A gap from dropping squares of the density: one C=O bond and one lone pair of propynal with its C3–O bond stretched to 1.40 Å

Propynal (C₃H₂O, SMILES C#CC=O, with its heavy atoms numbered from the left), with its C3–O bond stretched from 1.20 to 1.40 Å. It lies in the xy plane. We keep 6 electrons in 5 localized RHF/cc-pVDZ orbitals, and freeze the other 22. Filled in the mean field: 1 = σ(C3–O), 2 = p(O), 3 = πz(C3–O). Empty: 4 = πz*(C3–O), 5 = σ*(C3–O).
H = Σ h_pq E_pq + ½ Σ (pq|rs) (E_pq E_rs − δ_qr E_ps), where E_pq = a†_p↑ a_q↑ + a†_p↓ a_q↓. It is defined by these rounded integrals, in millihartree, with h_pq = h_qp and (pq|rs) = (qp|rs) = (rs|pq). Any others are small, and are set to zero.
h11 = −4056, h22 = −3546, h33 = −3229, h44 = −2565, h55 = −2891, h12 = −2, h15 = 541, h25 = 8, h34 = 543
(11|11) = 805, (11|22) = 618, (11|33) = 578, (11|44) = 529, (11|55) = 713, (22|22) = 759, (22|33) = 571, (22|44) = 449, (22|55) = 585, (33|33) = 553, (33|44) = 477, (33|55) = 548, (44|44) = 530, (44|55) = 534, (55|55) = 686
(12|12) = 51, (13|13) = 58, (14|14) = 23, (15|15) = 187, (23|23) = 26, (24|24) = 12, (25|25) = 29, (34|34) = 148, (35|35) = 29, (45|45) = 38
(11|15) = −68, (11|25) = −2, (11|34) = −58, (22|12) = 1, (22|15) = −169, (22|25) = −2, (22|34) = −169, (33|12) = 1, (33|15) = −87, (33|25) = −2, (33|34) = −106, (44|12) = 1, (44|15) = 20, (44|25) = −1, (44|34) = 17, (55|15) = −51, (55|25) = −2, (55|34) = −45
(12|15) = −1, (12|25) = −30, (13|14) = 1, (13|35) = −8, (13|45) = 40, (14|35) = 25, (14|45) = 10, (15|25) = 1, (15|34) = 129, (23|24) = −17, (25|34) = 1, (35|45) = 2

The aim is a proved window on the lowest singlet level of one symmetry, with a gap that comes from an operator below H whose levels can be written down. The exact low levels and their states were computed first, by diagonalization. No proof relies on them, but they were used to pose the problem, and help to choose the symmetry, where to start, which bounds to try or keep and when to stop. A ket such as |22ud0⟩ is the normalized, spin-adapted configuration with those occupations n1, n2, …, where u and d are single electrons that raise and lower the running spin by ½ (Condon–Shortley phases, creators in orbital order). Numbers are shown rounded, so 0.00 need not be exactly zero, and bounds are rounded outwards. Any number whose inputs aren't all shown comes from unrounded values, and a list of the lowest or largest may stop within a tie.

Setting up
Every term of H conserves the parity of n3 + n4. E₁ ≤ E₂ ≤ … are the levels of H on the 28 singlet configurations of 6 electrons with n3 + n4 even.
Measure energies from ⟨22200|H|22200⟩ = 2h11 + 2h22 + 2h33 + (11|11) + (22|22) + (33|33) + 4(11|22) + 4(11|33) + 4(22|33) − 2(12|12) − 2(13|13) − 2(23|23) = −2·4056 − 2·3546 − 2·3229 + 805 + 759 + 553 + 4·618 + 4·578 + 4·571 − 2·51 − 2·58 − 2·26 = −12747. The mean field of |22200⟩, F_pq = h_pq + Σ_r n_r [(pq|rr) − ½(pr|rq)], has F11 = −968, F22 = −486, F33 = −462, F44 = 162 and F55 = 556, with the rest at most 1 in size.
The lowest diagonal energies:
  |22200⟩ at 0
  ⟨22ud0|H|22ud0⟩ = F44 − F33 − (33|44) + 2(34|34) = 162 + 462 − 477 + 2·148 = 443 (πz → πz*)
  ⟨2u20d|H|2u20d⟩ = F55 − F22 − (22|55) + 2(25|25) = 556 + 486 − 585 + 2·29 = 515 (p(O) → σ*)
  ⟨22020|H|22020⟩ = 2F44 − 2F33 + (33|33) + (44|44) − 4(33|44) + 2(34|34) = 2·162 + 2·462 + 553 + 530 − 4·477 + 2·148 = 719 (πz² → πz*²)
  |20220⟩ at 813

A trial state for E₁
Let ψ be the normalized lowest state in a trial space of selected configurations, with the mean μ (an upper bound), the residual r = (H − μ)ψ and the variance σ² = |r|². Select |22200⟩. Then μ = 0.0 and σ² = 115000. Adding a configuration f, with residual r and Δ = H_ff − μ, should lower μ by the second-order gain √(Δ²/4 + r²) − Δ/2 ≈ r²/Δ. Each addition cancels its share of σ², but brings new residuals.
Candidates to add:
  |22020⟩: r = 148, Δ = 719, gain 29, share 19%
  |u2udd⟩ (σ πz → πz* σ*): r = 180, Δ = 1477.5, gain 22, share 28%
  |u2dud⟩: r = −154, Δ = 1282.5, gain 18, share 21%
  |02202⟩ (σ² → σ*²): r = 187, Δ = 2061, gain 17, share 30%
Add them all. Then μ = −65.38 and σ² = 12500. If the first level is E and the second is at least β > μ, then ⟨(H − E)(H − β)⟩ ≥ 0 gives Temple's bound E ≥ μ − σ²/(β − μ), whose last term is the loss.

Dropping every square
For any occupations ν, put ρ_pp = n_p − ν_p and, for p < q, ρ_pq = E_pq + E_qp. With a and b running over these pairs, H = c + Σ u_a ρ_a + W, where W = ½ Σ (a|b) ρ_a ρ_b and u_pq = h_pq + Σ_r [ν_r (pq|rr) − ½(pr|rq)]. Any part of W with a positive definite matrix is a sum of squares and can be dropped, as in Onsager's argument.
Take ν from |22200⟩, so that u_pq = F_pq + ½ Σ_r (ν_r − 1)(pr|rq):
  u11 = −968 + ½(805 + 51 + 58 − 23 − 187) = −616
  u22 = −486 + ½(51 + 759 + 26 − 12 − 29) = −88.5
  u33 = −462 + ½(58 + 26 + 553 − 148 − 29) = −232
  u44 = 162 + ½(23 + 12 + 148 − 530 − 38) = −30.5
  u55 = 556 + ½(187 + 29 + 29 − 38 − 686) = 316.5
  u15 = −1 + ½(−68 − 30 − 8 − 10 + 51) = −33.5
  u34 = −1 + ½(1 − 17 − 106 − 17 − 2) = −71.5
  u12 = 1, u25 = −1.5
There W has the mean ½ Σ (pq|pq)⟨ρ_pq²⟩ = 23 + 187 + 12 + 29 + 148 + 29 = 428, so c = −428. The rounded matrix (a|b) is positive definite, by an exact check, once 0.5 is added to each (pq|pq) with p < q. As ρ_pq² ≤ 4, this shows that W ≥ −½·0.5·4·10 = −10. That leaves the one-electron operator 1435 + Σ u_pq E_pq. Rotating the orbitals within each symmetry to diagonalize u turns its diagonal into −617.2, −88.5, −254.8, −7.7 and 317.7. The lowest fillings in this sector:
  22200, one singlet: 1435 − 2·617.2 − 2·88.5 − 2·254.8 = −486.0
  20220, one singlet: −486.0 + 2·88.5 − 2·7.7 = −324.4
  22110, one singlet: −486.001 + 254.8 − 7.7 = −238.9
So E₁ ≥ −487 and E₂ ≥ −325. With β = −325, which isn't above μ, there's no bound yet.

Keeping squares within bonds
To keep more, split the orbitals into pieces, and keep back from W some squares within single pieces. Borrow ½ε ρ_pq² for each pair across pieces, with ε the least whole number that makes the rest positive definite given Σ ρ_pp = 0. For such a pair u ρ_pq − ½ε ρ_pq² ≥ −(|u| + ε) m, where m can be n_p + n_q, 2 or 4 − n_p − n_q, and we take these for ν_p + ν_q below, at and above 2. What remains is a sum of independent pieces, whose levels add.
The pieces are (1,5), (3,4) and orbital 2. With nothing kept, ε = 1 and level 2 is β = −410, with three electrons in (3,4) and one electron in orbital 2. Each round scans a grid of multiples for each square, and a grid of changes to all of them at once. Each row is the best of one scan.
Changing these multiples of squares, with any others as they were (a negative one is borrowed):
  30ρ15²: ε = 1, β = −352
  20(ρ34 + 0.4(ρ44 − ρ33))²: ε = 1, β = −371
  −100(ρ11 + ρ55)²: ε = 1, β = −410
  25(ρ33 + ρ44)²: ε = 1, β = −385
  50ρ22²: ε = 1, β = −360
  15ρ15², 15(ρ34 + 0.4(ρ44 − ρ33))², 10(ρ11 + ρ55)², 10(ρ33 + ρ44)² and 10ρ22²: ε = 1, β = −330
Keep 15ρ15², 15(ρ34 + 0.4(ρ44 − ρ33))², 10(ρ11 + ρ55)², 10(ρ33 + ρ44)² and 10ρ22². Level 2 then has three electrons in (3,4) and one electron in orbital 2.
Changing these multiples of squares:
  20ρ15²: ε = 1, β = −321
  10(ρ34 + 0.4(ρ44 − ρ33))²: ε = 1, β = −340
  −100(ρ11 + ρ55)²: ε = 1, β = −330
  25(ρ33 + ρ44)²: ε = 1, β = −315
  25ρ22²: ε = 1, β = −315
Keep 25(ρ33 + ρ44)². Level 2 then has three electrons in (3,4) and one electron in orbital 2.
Changing these multiples of squares:
  10ρ15²: ε = 1, β = −325
  10(ρ34 + 0.4(ρ44 − ρ33))²: ε = 1, β = −325
  −100(ρ11 + ρ55)²: ε = 1, β = −315
  10(ρ33 + ρ44)²: ε = 1, β = −330
  25ρ22²: ε = 1, β = −300
Keep 25ρ22². Level 2 then has three electrons in (3,4) and one electron in orbital 2. Another round finds nothing worth keeping.
Keeping 15ρ15² + 15(ρ34 + 0.4(ρ44 − ρ33))² + 10(ρ11 + ρ55)² + 25(ρ33 + ρ44)² + 25ρ22², an exact check allows ε = 1. The pairs across pieces take c to −439 and the u_pp to −613, −85.5, −230, −31.5 and 315.5. Each piece's levels, for 0, 1, 2, … electrons:
  (1,5): 1266; 637, 1568; singlets 27, 988, 1890 and triplet 928.5; 339, 1270; 671
  (3,4): 570; 262, 500; singlets 3, 278, 483 and triplet 208; 1, 239; 47
  orbital 2: 271; 110.5; 0
The lowest sums that can be a singlet:
  nothing excited: −439 + 27.25 + 2.87 + 0 = −408.9
  three electrons in (3,4) and one electron in orbital 2: −439 + 27.25 + 0.99 + 110.5 = −300.3
  the second singlet of (3,4): −439 + 27.3 + 277.6 + 0 = −134.1
So E₁ ≥ −409 and E₂ ≥ −301. With β = −301, which isn't above μ, there's no bound yet.

Keeping the Coulomb terms
For a diagonal bound, keep back C = ½κ Σ (pp|qq) ρ_pp ρ_qq − ½η Σ ρ_pp² from W, and borrow ½ε ρ_pq² for each p < q, with ε large enough that the rest is positive definite given Σ ρ_pp = 0. Since ρ_pq is at most m = 2 − |n_p + n_q − 2| in size, H is at least the diagonal B = c + Σ u_pp ρ_pp + C − Σ |u_pq| m − ½ε Σ m². Scan 21 pairs of κ and η. With β for level 2 of B, these rows have the best pair and some others:
  κ = 0 and η = 0: ε = 0.5, β = −444
  κ = 0.5 and η = 0: ε = 164, β = −2143
  κ = 0.8 and η = 0: ε = 838, β = −11486
  κ = 1 and η = 5: ε = 7247.5, β = −101167
  κ = 1 and η = 10: ε = 3476, β = −48376
  κ = 1 and η = 20: ε = 1590.5, β = −21999
  κ = 1 and η = 40: ε = 648, β = −8844
With κ = 0 and η = 0, an exact check allows ε = 0.5, and B is lowest in this sector for these occupations:
  22200, one singlet: −428 + 0 + 0 − 213 − 6 = −647
  22110, one singlet: −428 + 201.5 + 0 − 213 − 4.5 = −444
  20220, one singlet: −428 + 116 + 0 − 69 − 6 = −387
So E₁ ≥ −647 and E₂ ≥ −444. With β = −444, which isn't above μ, there's no bound yet.

Giving the squares back to the lowest configurations
On |22200⟩, |22ud0⟩, |20220⟩, |22020⟩, |2u20d⟩, |2uudd⟩ and |2udud⟩, B is −647, −444, −387, −244, −208, −9 and −9, whereas H_ff is 0, 443, 813, 719, 515, 975 and 885. On the rest, B ≥ 173. Of five such sets of lowest configurations that were tried, this one best combines a wide gap with a small matrix.
Let i and j run over a model space, and on the span of the other configurations let H be at least a diagonal matrix with entries b_f > e. Completing the square in their amplitudes folds them into the effective Hamiltonian M_ij = H_ij − Σ_f H_if H_fj/(b_f − e) (Löwdin's partitioning). As H − e has no more negative eigenvalues than M − e, and M falls as e rises, level k is at least the lesser of e and M's k-th eigenvalue.
Fold into |22200⟩, |22ud0⟩, |20220⟩, |22020⟩, |2u20d⟩, |2uudd⟩ and |2udud⟩, with b_f = B_f and e = 30. This e is a round value near the best one, which was found numerically. The largest terms:
  |2u02d⟩: couplings 0, 2, 0, 1.4, 148, 301, −147; H_ff = 1427, b_f − e = 165
  |u220d⟩: couplings −1.4, 218, 0, 0, 1, 0, 0; H_ff = 1185, b_f − e = 257.5
  |u2udd⟩: couplings 180, 108, 0, 223, 0, 0.50, −0.87; H_ff = 1477.5, b_f − e = 456.5
  |u2dud⟩: couplings −154, −88, 0, −49, 0, −0.87, −0.50; H_ff = 1282.5, b_f − e = 456.5
  |u202d⟩: couplings 0, 233, 0, 276, 0, 0, 0; H_ff = 1930, b_f − e = 660.5
  |udud2⟩: couplings 0, −1.4, 0, 0, −165, −220, 109; H_ff = 2093.5, b_f − e = 894
  |u022d⟩: couplings 0, 0, 477, 0, 0, 0, 0; H_ff = 2037, b_f − e = 516.5
Then:
  M11 = 0 − 180²/456.5 − 154²/456.5 − 187²/1189 − … = −159
  M22 = 443 − 218²/257.5 − 233²/660.5 − 108²/456.5 − … = 107
  M33 = 813 − 477²/516.5 − 187²/1447 − 38²/198 − … = 337
  M44 = 719 − 276²/660.5 − 223²/456.5 − 187²/1592 − … = 459
  M56 = 127 − 148·301/165 − 165·220/894 − 147·158/695 + … = −218
M's lower triangle:
  |22200⟩: −159
  |22ud0⟩: −72, 107
  |20220⟩: 5, 24, 337
  |22020⟩: 40, 13, 20, 459
  |2u20d⟩: −2, −1, 1, −1, 319
  |2uudd⟩: 1, −4, −1, −1, −218.3, 301
  |2udud⟩: −1, 2, 1, 1, 51, 189, 692
Its lowest eigenvalues are −180, 44.5, 123, 336 and 465. So E₂ ≥ 30. With β = 30, E₁ ≥ −65.38 − 12500/95.4 = −197.

Improving the trial state for E₁
Candidates to add:
  |22ud0⟩: r = −0.16·173 − 0.091·88 − 0.065·108 − 0.978·1.4 = −44, Δ = 508, gain 3.8, share 15%
  |22002⟩: r = 0.978·29 − 0.16·38 + 0.091·55 − 0.077·58 + … = 25.64, Δ = 1206, gain 0.545, share 5%
  |u202d⟩ (σ πz² → πz*² σ*): r = −0.1602·276 − 0.0653·165 − 0.091·94 = −63.5, Δ = 1995, gain 2.0, share 32%
  |02022⟩ (σ² πz² → πz*² σ*²): r = −0.1602·187 − 0.0912·154 − 0.0653·180 − 0.077·148 = −67.2, Δ = 2897, gain 1.6, share 36%
Add |22ud0⟩, |u202d⟩ and |02022⟩, the best three of these for the window. Then μ = −72.2 and σ² = 1960. So E₁ ≥ −72.2 − 1960/102 = −91.5. From here, aim for a window of at most 1 on E₁.
The largest |r| are 25 on |22002⟩, 24 on |20202⟩ and 17 on |u220d⟩. Totals above each cut:
  above 20: two configurations, gain 0.97, share 62%
  above 10: four configurations, gain 1.4, share 92%
  above 5: six configurations, gain 1.5, share 99%
  above 2: nine configurations, gain 1.5, share 99.7%
This step's goal is to bring the window on E₁ below 0.92. Of the cuts on |r| that were tried (20, 10 and 5), take the highest that meets the goal. Add all above 5, and then any whose new residuals are above it, which takes the trial space from eight to 17 configurations. Then μ = −73.706 and σ² = 7.13. So E₁ ≥ −73.7056 − 7.13/104 = −73.775.

Result
So E₁ lies in [−73.775, −73.705], a window of 0.07. Diagonalization gives E₁ = −73.7133 and E₂ = 306 (computed).
Temple's loss with each β, for the states with σ² = 12500 and 7.13:
  no squares kept, β = −325: no bound
  squares within bonds, β = −301: no bound
  Coulomb terms, β = −444: no bound
  folding, β = 30: 130 and 0.069
  the exact E₂, β = 306: 34 and 0.019

A second case: one C–C π bond and one C–C σ bond of propynal with its C2–C3 bond stretched to 1.60 Å

Propynal (C₃H₂O, SMILES C#CC=O, with its heavy atoms numbered from the left), with its C2–C3 bond stretched from 1.43 to 1.60 Å. Bond lengths in Å: C1–C2 1.20. We keep 4 electrons in 4 localized RHF/6-31G orbitals, and freeze the other 24. Filled in the mean field: 1 = σ(C2–C3), 2 = π(C1–C2). Empty: 3 = π*(C1–C2), 4 = σ*(C2–C3).
Now H has these integrals:
h11 = −2155, h22 = −1613, h33 = −1302, h44 = −1272, h12 = 4, h13 = −2, h14 = −164, h23 = 221, h24 = −4, h34 = 3
(11|11) = 665, (11|22) = 363, (11|33) = 398, (11|44) = 624, (22|22) = 477, (22|33) = 487, (22|44) = 348, (33|33) = 521, (33|44) = 382, (44|44) = 638
(12|12) = 20, (13|13) = 31, (14|14) = 156, (23|23) = 142, (24|24) = 13, (34|34) = 24
(11|12) = −2, (11|13) = 2, (11|14) = 14, (11|23) = −122, (11|24) = 2, (11|34) = −1, (22|14) = 82, (22|23) = −1, (22|24) = 1, (22|34) = −1, (33|14) = 96, (33|23) = −6, (33|24) = 1, (33|34) = −1, (44|12) = −2, (44|13) = 1, (44|14) = −18, (44|23) = −115, (44|24) = 2
(12|13) = −24, (12|14) = 1, (12|24) = 15, (12|34) = −20, (13|24) = −18, (13|34) = 26, (14|23) = −39, (23|24) = −1, (23|34) = 1, (24|34) = −17

The aim is a proved window on the lowest singlet level, with a gap that comes from an operator below H whose levels can be written down. Again the exact levels and states were used to pose the problem, and help to choose where to start, which bounds to try or keep and when to stop.

Setting up
E₁ ≤ E₂ ≤ … are the levels of H on the 20 singlet configurations of 4 electrons.
Measure energies from ⟨2200|H|2200⟩ = 2h11 + 2h22 + (11|11) + (22|22) + 4(11|22) − 2(12|12) = −2·2155 − 2·1613 + 665 + 477 + 4·363 − 2·20 = −4982. The mean field of |2200⟩ has F11 = −784, F22 = −430, F33 = 295 and F44 = 503, with the rest at most 2 in size.
The lowest diagonal energies:
  |2200⟩ at 0
  ⟨2ud0|H|2ud0⟩ = F33 − F22 − (22|33) + 2(23|23) = 295 + 430 − 487 + 2·142 = 522 (π → π*)
  ⟨2u0d|H|2u0d⟩ = F44 − F22 − (22|44) + 2(24|24) = 503 + 430 − 348 + 2·13 = 611 (π → σ*)
  |u2d0⟩ at 743, |2020⟩ at 784, |u20d⟩ at 975

A trial state for E₁
Select |2200⟩. Then μ = 0.0 and σ² = 50200.
Candidates to add:
  |2020⟩ (π² → π*²): r = 142, Δ = 784, gain 25, share 40%
  |uudd⟩: r = −36.4, Δ = 1369, gain 0.97, share 3%
  |udud⟩: r = 57, Δ = 1115, gain 2.9, share 6%
  |0202⟩ (σ² → σ*²): r = 156, Δ = 1693, gain 14, share 48%
Add |2020⟩ and |0202⟩, the best two of these for μ. Then μ = −38.57 and σ² = 5710.

Dropping every square
Take ν from |2200⟩, so that u_pq = F_pq + ½ Σ_r (ν_r − 1)(pr|rq):
  u11 = −784 + ½(665 + 20 − 31 − 156) = −535
  u22 = −430 + ½(20 + 477 − 142 − 13) = −259
  u33 = 295 + ½(31 + 142 − 521 − 24) = 109
  u44 = 503 + ½(156 + 13 − 24 − 638) = 256.5
  u12 = 1, u13 = 1, u14 = 9.5, u23 = −1, u24 = −0.5
There W has the mean ½ Σ (pq|pq)⟨ρ_pq²⟩ = 31 + 156 + 142 + 13 = 342, so c = −342. The rounded matrix (a|b) is positive definite, by an exact check, once 0.5 is added to each (pq|pq) with p < q. As ρ_pq² ≤ 4, this shows that W ≥ −½·0.5·4·6 = −6. That leaves the one-electron operator 1240 + Σ u_pq E_pq. Rotating the orbitals to diagonalize u turns its diagonal into −535.1, −259.0, 109.0 and 256.6. The lowest fillings in this sector:
  2200, one singlet: 1240 − 2·535.1 − 2·259.0 = −348.2
  2110, one singlet: −348.2 + 259.0 + 109.0 = 19.8
  2101, one singlet: −348.2 + 259.0 + 256.6 = 167.4
So E₁ ≥ −349 and E₂ ≥ 19. With β = 19, E₁ ≥ −38.57 − 5710/57.6 = −138.

Keeping squares within bonds
The pieces are (1,4) and (2,3). With nothing kept, ε = 1 and level 2 is β = 16, with the second singlet of (2,3).
Changing these multiples of squares:
  40(ρ14 − 0.1(ρ44 − ρ11))²: ε = 1, β = 92
  35ρ23²: ε = 1, β = 156
  −100(ρ11 + ρ44)²: ε = 1, β = 16
  25(ρ14 − 0.1(ρ44 − ρ11))², 25ρ23² and −25(ρ11 + ρ44)²: ε = 1, β = 164
Keep 25(ρ14 − 0.1(ρ44 − ρ11))², 25ρ23² and −25(ρ11 + ρ44)². Level 2 then has the second singlet of (2,3).
Changing these multiples of squares:
  30(ρ14 − 0.1(ρ44 − ρ11))²: ε = 1, β = 174
  20ρ23²: ε = 1, β = 144
  −10(ρ11 + ρ44)²: ε = 1, β = 164
  30(ρ14 − 0.1(ρ44 − ρ11))², 30ρ23² and −50(ρ11 + ρ44)²: ε = 1, β = 174
Keep 30(ρ14 − 0.1(ρ44 − ρ11))², 30ρ23² and −50(ρ11 + ρ44)². Level 2 then has three electrons in (1,4) and one electron in (2,3). Another round finds nothing worth keeping.
Keeping 30(ρ14 − 0.1(ρ44 − ρ11))² + 30ρ23² − 50(ρ11 + ρ44)², an exact check allows ε = 1. The pairs across pieces take c to −349 and the u_pp to −533, −257, 108 and 255.5. Each piece's levels, for 0, 1, 2, … electrons:
  (1,4): 867; 513, 1304; singlets 58, 910, 1644 and triplet 790; 236, 1027; 312
  (2,3): 514; 287, 652; singlets 55, 485, 795 and triplet 365; 138, 503; 216
The lowest sums that can be a singlet:
  nothing excited: −349 + 57.7 + 55.1 = −236.2
  three electrons in (1,4) and one electron in (2,3): −349 + 235.8 + 287 = 173.8
  the second singlet of (2,3): −349 + 57.7 + 485 = 193.7
So E₁ ≥ −237 and E₂ ≥ 173. With β = 173, E₁ ≥ −38.57 − 5710/212 = −65.6.

Keeping the Coulomb terms
Scan 21 pairs of κ and η. With β for level 2 of B, these rows have the best pair and some others:
  κ = 0 and η = 0: ε = 0.5, β = −0.5
  κ = 0.5 and η = 0: ε = 21, β = −117.5
  κ = 0.8 and η = 0: ε = 219.5, β = −1812
  κ = 1 and η = 5: ε = 4217, β = −49784
  κ = 1 and η = 10: ε = 2054, β = −23838
  κ = 1 and η = 20: ε = 972.5, β = −10880
  κ = 1 and η = 40: ε = 431.5, β = −4428
With κ = 0 and η = 0, an exact check allows ε = 0.5, and B is lowest in this sector for these occupations:
  2200, one singlet: −342 + 0 + 0 − 24 − 4 = −370
  2110, one singlet: −342 + 368 + 0 − 23.5 − 3 = −0.5
  2101, one singlet: −342 + 515.5 + 0 − 14.5 − 3 = 156
So E₁ ≥ −370 and E₂ ≥ −1. With β = −1, E₁ ≥ −38.57 − 5710/37.6 = −191.

Giving the squares back to the lowest configurations
On |2200⟩, |2ud0⟩, |2u0d⟩ and |u2d0⟩, B is −370, −0.5, 156 and 284.5, whereas H_ff is 0, 522, 611 and 743. On the rest, B ≥ 366. Of six such sets of lowest configurations that were tried, this one best combines a wide gap with a small matrix.
Fold into |2200⟩, |2ud0⟩, |2u0d⟩ and |u2d0⟩, with b_f = B_f and e = 360. This e is a round value near the best one, which was found numerically. The largest terms:
  |2020⟩: couplings 142, −7.1, 1.4, 0; H_ff = 784, b_f − e = 7
  |20ud⟩: couplings −1.4, 1, −131, −15; H_ff = 1026, b_f − e = 164.5
  |u20d⟩: couplings −1.4, −58, 0, 1; H_ff = 975, b_f − e = 63
  |ud20⟩: couplings 0, 0, −26, −140; H_ff = 1111, b_f − e = 293
  |ud02⟩: couplings 0, 0, 116, 17; H_ff = 1466, b_f − e = 588
  |0202⟩: couplings 156, 0, −1.4, 0; H_ff = 1693, b_f − e = 854
Then:
  M11 = 0 − 142²/7 − 156²/854 − 57²/425.5 − … = −2922
  M22 = 522 − 58²/63 − 156²/1222.5 − 7.1²/7 − … = 433
  M33 = 611 − 131²/164.5 − 116²/588 − 26²/293 − … = 479
  M44 = 743 − 140²/293 − 107²/716.5 − 15²/164.5 − … = 658
  M12 = 0 + 142·7.1/7 + 57·17/425.5 − 31·34/577 + … = 144
M's lower triangle:
  |2200⟩: −2922
  |2ud0⟩: 144, 433
  |2u0d⟩: −30, 1, 479
  |u2d0⟩: 0.1, −1, −47, 658
Its eigenvalues are −2928, 439, 468 and 670. So E₂ ≥ 360. With β = 360, E₁ ≥ −38.57 − 5710/399 = −52.9.

Improving the trial state for E₁
Candidates to add:
  |uudd⟩: r = −0.982·36.4 + 0.17·67.5 + 0.088·68 = −18.3, Δ = 1408, gain 0.24, share 6%
  |udud⟩ (σ π → π* σ*): r = 0.982·57 + 0.17 + 0.088 = 56, Δ = 1154, gain 2.7, share 55%
  |0220⟩ (σ² → π*²): r = 0.982·31 − 0.17·20 − 0.088·24 = 25, Δ = 1853, gain 0.34, share 11%
  |0022⟩ (σ² π² → π*² σ*²): r = −0.17·156 − 0.088·142 = −39, Δ = 2512, gain 0.61, share 27%
Add |udud⟩ and |0022⟩, the best two of these for the window. Then μ = −42.00 and σ² = 857. So E₁ ≥ −42.00 − 857/402 = −44.14.

Result
So E₁ lies in [−44.14, −42], a window of 2.14. Diagonalization gives E₁ = −42.496 and E₂ = 498 (computed).
Temple's loss with each β, for the states with σ² = 5710 and 857:
  no squares kept, β = 19: 99 and 14
  squares within bonds, β = 173: 27 and 4.0
  Coulomb terms, β = −1: 150 and 21
  folding, β = 360: 14 and 2.1
  the exact E₂, β = 498: 11 and 1.6